The best order of 7 unequal ions on a ring

7 classical particles move on a circle of radius 1: 2 of kind A (charge q = 1), 2 of kind B (charge q = 2), 2 of kind C (charge q = 4) and 1 of kind D (charge q = 9). A pair at chord distance r adds qq′/r. Find the order in the ground state, and enclose its energy E₀.

Bounds, including the cost of other orders, are rounded outwards (lower ones down, upper ones up), and the closest rival's energy down and its slack up. Percentages come from the printed bounds.

Clusters first. Each pair is best off diametrically opposite, which gives AA 1 × 0.5, AB 4 × 1, AC 4 × 2, AD 2 × 4.5, BB 1 × 2, BC 4 × 4, BD 2 × 9, CC 1 × 8, CD 2 × 18. So E₀ ≥ 101.5. The sum of a triple's three such pair energies has the minimum (certified as below) AAB 2.859 (×2), AAC 5.032 (×2), AAD 10.305 (×1), ABB 4.569 (×2), ABC 7.859 (×8), ABD 15.824 (×4), ACC 13.321 (×2), ACD 26.573 (×4), BBC 11.437 (×2), BBD 22.265 (×1), BCC 18.276 (×2), BCD 34.671 (×4), CCD 50.162 (×1). Each pair lies in 5 triples, and dividing the total by 5 gives E₀ ≥ 112.97. The 35 clusters of 4, divided by 10, give 122.19. The 21 clusters of 5, divided by 10, give 130.15.

In a fixed cyclic order a pair's angle θ stays between 0 and 2π, and with r = 2 sin(θ/2) its energy has a second derivative of at least (1/8)qq′. Under shifts δ with Σqδ = 0, the pairs' Taylor terms ½ × (1/8)qq′(δ − δ′)² add up to (23/16)Σqδ², as Σq = 23. So trial angles with net torques G (per radian) bound their whole order by E ≥ E_trial − Σ (4/23)G²/q. Take ABCBCAD at 0, 34, 85.3, 136.6, 188.3, 233.8, 297.7 degrees. For each later particle, a row gives the distance, the pair energy and the torque on that particle, each calculated from the angles.
A₁ | 0.585, 3.4203, 5.594 | 1.355, 2.95195, 1.602 | 1.858, 1.07627, 0.214 | 1.995, 2.00526, −0.073 | 1.784, 0.56067, −0.142 | 1.035, 8.69934, −7.196
B₂ | 0.866, 9.24059, 9.622 | 1.561, 2.56269, 1.027 | 1.95, 4.10275, 0.468 | 1.97, 1.01512, −0.089 | 1.49, 12.08226, −5.411
C₃ | 0.866, 9.24059, 9.622 | 1.565, 10.22223, 4.066 | 1.925, 2.07802, 0.293 | 1.921, 18.74427, −2.723
B₄ | 0.872, 9.17396, 9.468 | 1.5, 1.33314, 0.588 | 1.973, 9.12382, 0.759
C₅ | 0.773, 5.17182, 6.167 | 1.632, 22.0551, 7.808
A₆ | 1.058, 8.50374, 6.818
particle | G | slack
A₁ | 0.001 | 1.7×10⁻⁷
B₂ | −0.023 | 4.6×10⁻⁵
C₃ | −0.034 | 5.0×10⁻⁵
B₄ | 0.048 | 0.00020
C₅ | −0.046 | 9.2×10⁻⁵
A₆ | −0.001 | 1.7×10⁻⁷
D₇ | 0.055 | 5.8×10⁻⁵
The rows' pair energies sum to 18.71379 + 29.00341 + 40.28511 + 19.63092 + 27.22692 + 8.50374. The minimum for ABCBCAD is therefore in [143.36344, 143.36389].

trial for ABCBCAD | lower | upper | gap/E₀
equal spacing | 127 | 146 | 13%
equilibrium rounded to 5° | 142.74 | 143.45 | 0.50%
equilibrium rounded to 1° | 143.322 | 143.369 | 0.033%
equilibrium rounded to 0.1° | 143.36344 | 143.36389 | 0.00031%
Measured from the final upper bound, the cluster bounds leave 29%, 21%, 15% and 9.2%.

The closest rival, ABCCBAD, taken at 0, 34, 85.7, 149.8, 201.4, 235.5, 297.7, has the torques −0.017, 0.042, −0.066, 0.015, 0.034, −0.041, 0.034, so it can't go below its energy less its slack, 143.3859 − 0.0009 = 143.385. Certifying all 48 orders (up to rotation and reflection) at their equilibria, in interval arithmetic, took 0.1 s. The table has the lowest 14 and the highest two.
rank | order | spacings, each to the nearest degree | E, at least
1 | ABCBCAD | 34, 51, 51, 52, 46, 64, 62 | 143.36382
2 | ABCCBAD | 34, 52, 64, 52, 34, 62, 62 | 143.3858
3 | ABCACBD | 34, 51, 43, 43, 53, 73, 62 | 143.4164
4 | ACACBBD | 45, 43, 43, 51, 41, 72, 64 | 143.4294
5 | ACBBCAD | 45, 51, 40, 51, 45, 64, 64 | 143.4507
6 | ABDACBC | 33, 72, 64, 46, 52, 51, 42 | 143.4625
7 | AACBCBD | 27, 43, 51, 51, 53, 73, 62 | 143.464
8 | ABCCABD | 34, 52, 64, 43, 33, 72, 62 | 143.479
9 | ABBCCAD | 33, 40, 51, 64, 46, 64, 62 | 143.481
10 | AACCBBD | 27, 43, 64, 51, 41, 72, 62 | 143.496
11 | ABDBCAC | 33, 72, 73, 53, 43, 43, 42 | 143.516
12 | ABCBDAC | 32, 51, 53, 73, 64, 45, 42 | 143.544
13 | ABCADBC | 32, 51, 45, 64, 73, 53, 42 | 143.546
14 | ABACCBD | 33, 32, 42, 64, 53, 74, 62 | 143.569
47 | AABBCDC | 24, 30, 38, 51, 88, 87, 41 | 144.49
48 | AABCDCB | 23, 30, 50, 88, 88, 50, 30 | 144.60
The first equilibrium's energy is at most 143.36383. So 143.36382 ≤ E₀ ≤ 143.36383, and the ground state is ABCBCAD. Any inequivalent order costs at least 0.021 more, about 0.015% of E₀.